Heat-bath dynamics of the paths of a 3-state Markov chain

A doubly infinite sequence of the letters a, b, c is a stationary Markov chain, whose transition matrix is [[3,1,0], [1,2,1], [1,1,2]]/4. At rate 1 each site is redrawn given all the others. Bound the generator's gap Δ in equilibrium.

All bounds are rounded outwards (lower ones down, upper ones up). The percentage width comes from the printed bounds, as does the percentage after “at least”, which is rounded down.

Minus the generator is H = Σhᵢ, with projectors hᵢ = 1 − (conditional average over site i). In each context, with a dot for that site, the odds of a:b:c are
9:1:0 in a·a
3:2:0 in a·b
3:2:1 in b·a
1:4:1 in b·b
0:1:1 in b·c
3:1:2 in c·a
1:2:2 in c·b
0:1:4 in c·c
Elsewhere its value is forced.
The moves connect all fillings of 2 or more sites, so only constants are invariant.

Path coupling gives Δ ≥ κ if a one-site difference between two copies always heals faster, by κ, than it spreads. The same update rule extends to forbidden configurations, so the copies may pass through those. The difference heals at rate 1, and spreads at the total variation by which it shifts a neighbour's law. When the site beyond is a, b, c, that is:
difference | left | right | worst total
a/b | 3/10, 1/3, 3/10 | 2/5, 13/30, 1/2 | 5/6
a/c | 9/10, 1/2, 1/2 | 2/5, 2/5, 4/5 | 17/10
b/c | 3/5, 1/3, 2/5 | 1/6, 4/15, 3/10 | 9/10
So κ = 1 − 17/10 = −7/10, which fails.

On 2 free sites (in parentheses) between fixed ones, the slowest blocks of H are
a(aa,ab,ba,bb,bc)a (and 1 more with this spectrum): [[6,−3,−3,0,0], [−27,39,0,−12,0], [−27,0,42,−10,−5], [0,−18,−15,38,−5], [0,0,−15,−10,25]]/30, characteristic polynomial x(x − 1)(x − 2)(50x² − 100x + 39), eigenvalues 0, (10 − √22)/10, 1, (10 + √22)/10, 2
a(aa,ab,ba,bb,bc)b: [[15,−12,−3,0,0], [−18,30,0,−12,0], [−27,0,52,−20,−5], [0,−18,−5,28,−5], [0,0,−5,−20,25]]/30, characteristic polynomial x(x − 1)(x − 2)(100x² − 200x + 77), eigenvalues 0, (10 − √23)/10, 1, (10 + √23)/10, 2
a(ab,bb,bc)c: [[4,−4,0], [−6,11,−5], [0,−5,5]]/10, characteristic polynomial x(10x² − 20x + 7), eigenvalues 0, (10 − √30)/10, (10 + √30)/10

A short certificate, checked exactly, is M = {h₁,h₂} + ΣᵢΣ_P aᵢ(P) Pᵢ ≥ 0, where h = ΣP, with one projector P for each context:
context | a₁, a₂ | 1 − Σa
a·a | 0.6, 0.28 | 0.12
a·b | 0.5, 0.38 | 0.12
b·a | 0.43, 0.45 | 0.12
b·b | 0.38, 0.5 | 0.12
b·c | 0.15, 0.73 | 0.12
c·a | 0.45, 0.43 | 0.12
c·b | 0.4, 0.48 | 0.12
c·c | 0.3, 0.58 | 0.12
The anticommutators have total weight 1 at distance 1, as in H², and farther terms commute and have products ≥ 0. So the translates of M add up to at most H² − 0.12H, and Δ ≥ 0.12.

The transfer matrix on a, b, c is [[3,1,0], [1,2,1], [1,1,2]]/4. From (4x − 1)(2x − 1)(x − 1) = 0 its top eigenvalue is 1, with left vector (3, 2, 1) and right (1, 1, 1). So P(aa) = 3/8, P(ab) = 1/8, P(ba) = 1/12, P(bb) = 1/6, P(bc) = 1/12, P(ca) = 1/24, P(cb) = 1/24, P(cc) = 1/12.

Upper bounds. A test function Σₓe^(ikx)uₓ gives Δ ≤ f/S, its Dirichlet form over its variance, per site. Below, [w] is 1 where the string w occurs and 0 elsewhere. For u = [a] − [c] at k = 0, f sums probability × rate × |change|² over one direction of each move that contributes: (c→a)a 1/24 × 1/2 × 4; a(b→a)a 1/32 × 9/10 × 1; a(b→a)b 1/16 × 3/5 × 1; b(b→a)a 1/24 × 1/2 × 1; b(b→a)b 1/12 × 1/6 × 1; b(c→a)b 1/48 × 1/6 × 4; b(c→b)a 1/48 × 1/3 × 1; b(c→b)b 1/48 × 2/3 × 1; b(c→b)c 1/24 × 1/2 × 1; c(b→a)a 1/96 × 1/2 × 1; c(b→a)b 1/48 × 1/5 × 1; c(c→a)b 1/48 × 1/5 × 4; c(c→b)a 1/48 × 1/6 × 1; c(c→b)b 1/48 × 2/5 × 1; c(c→b)c 1/24 × 1/5 × 1. S is the Fourier sum of the covariances at all distances. The best few distinct bounds from each length of string, with k the best multiple of π/2 or π/3 for each u:
u | mean | covariance at distance 0, 1, … | k | S | f | Δ ≤
[a] | 1/2 | 1/4, 1/8, 1/16 | 0 | 3/4 | 199/1440 | 0.185
[c] | 1/6 | 5/36, 1/18, 7/288 | 0 | 37/108 | 13/144 | 39/148
[a] − [b] | 1/6 | 29/36, 11/36, 37/288 | 0 | 205/108 | 127/240 | 0.279
[a] − [c] | 1/3 | 5/9, 11/36, 23/144 | 0 | 49/27 | 137/480 | 0.158
[aa] | 3/8 | 15/64, 9/64, 9/128 | 0 | 51/64 | 63/320 | 21/85
[cc] | 1/12 | 11/144, 5/144, 1/72 | 0 | 85/432 | 29/360 | 174/425
[aaa] | 9/32 | 207/1024, 135/1024, 81/1024 | 0 | 801/1024 | 639/2560 | 142/445
[ccc] | 1/24 | 23/576, 11/576, 5/576 | 0 | 187/1728 | 11/180 | 48/85
Optimizing u on 2, 3, 4, 5, 6 sites (5, 13, 34, 89, 233 parameters, 0.7 s) gives Δ ≤ 0.1561, 0.1559, 0.1558, 0.1558, 0.1558 at k = 0.

Lower bounds. Let εₘ be the least nonzero level of m consecutive terms with the worst fixed boundary. Terms more than 1 apart commute, so their products are ≥ 0, and ‖h‖ ≤ 1. Squaring the block and adding its translates, as Knabe did, then gives Δ ≥ (mεₘ − 1)/(m − 1). Gosset and Mozgunov's weights j(m + 1 − j) on the terms give (28/27)(ε₆ − 3/28) at m = 6. More flexibly, a semidefinite program makes Σᵢⱼhᵢhⱼ/(m − |i − j|) − γΣhᵢ/m + Y⊗1 − 1⊗Y ≥ 0 on the block, where Y acts on the excited states of m − 1 terms, within each class of strings that they connect. Over all translates Y cancels and only distant products are missing, so H² ≥ γH and Δ ≥ γ.
m | largest matrix | εₘ ≥ | that boundary | Knabe | Gosset–Mozgunov | unknowns in Y | γ | seconds
2 | 8 | 0.4522 | a…c | none | none | 16 | 0.1478 | 0.06
3 | 21 | 0.3158 | a…c | none | 0.0219 | 155 | 0.1527 | 0.1
4 | 55 | 0.2529 | a…c | 0.00386 | 0.0629 | 1180 | 0.1545 | 1
5 | 144 | 0.2198 | a…c | 0.0247 | 0.0841 | – | not run | 0.04
6 | 377 | 0.2009 | a…c | 0.0410 | 0.0972 | – | not run | 0.3

What mattered at m = 4. Each version of that inequality is limited by a worst block state (uncertified), whose products at distance 0, 1, … add up to about the best γ, in units of its energy. With Y = 0 it has 14, 36, 36, 14% of its energy on successive terms, whereas Y forces equal shares.
version | % of its energy in the leading contexts | products by distance | γ
Y = 0 | a·b: 37, b·c: 27, b·b: 18, a·a: 7, the rest: 11 | 1.0000, −0.9966, 0.0009, ≈0 | 0.00426
no products beyond distance 1 | b·a: 23, b·b: 15, c·b: 14, a·b: 14, the rest: 34 | 1.000, −0.849 | 0.1510
full | b·a: 24, b·b: 15, a·b: 14, a·a: 13, the rest: 34 | 1.000, −0.847, 0.001, 0.0003 | 0.1545

So 0.1545 ≤ Δ ≤ 0.1558, a width of 0.83% of the upper bound. The level ε₆ exceeds Δ by at least 28%.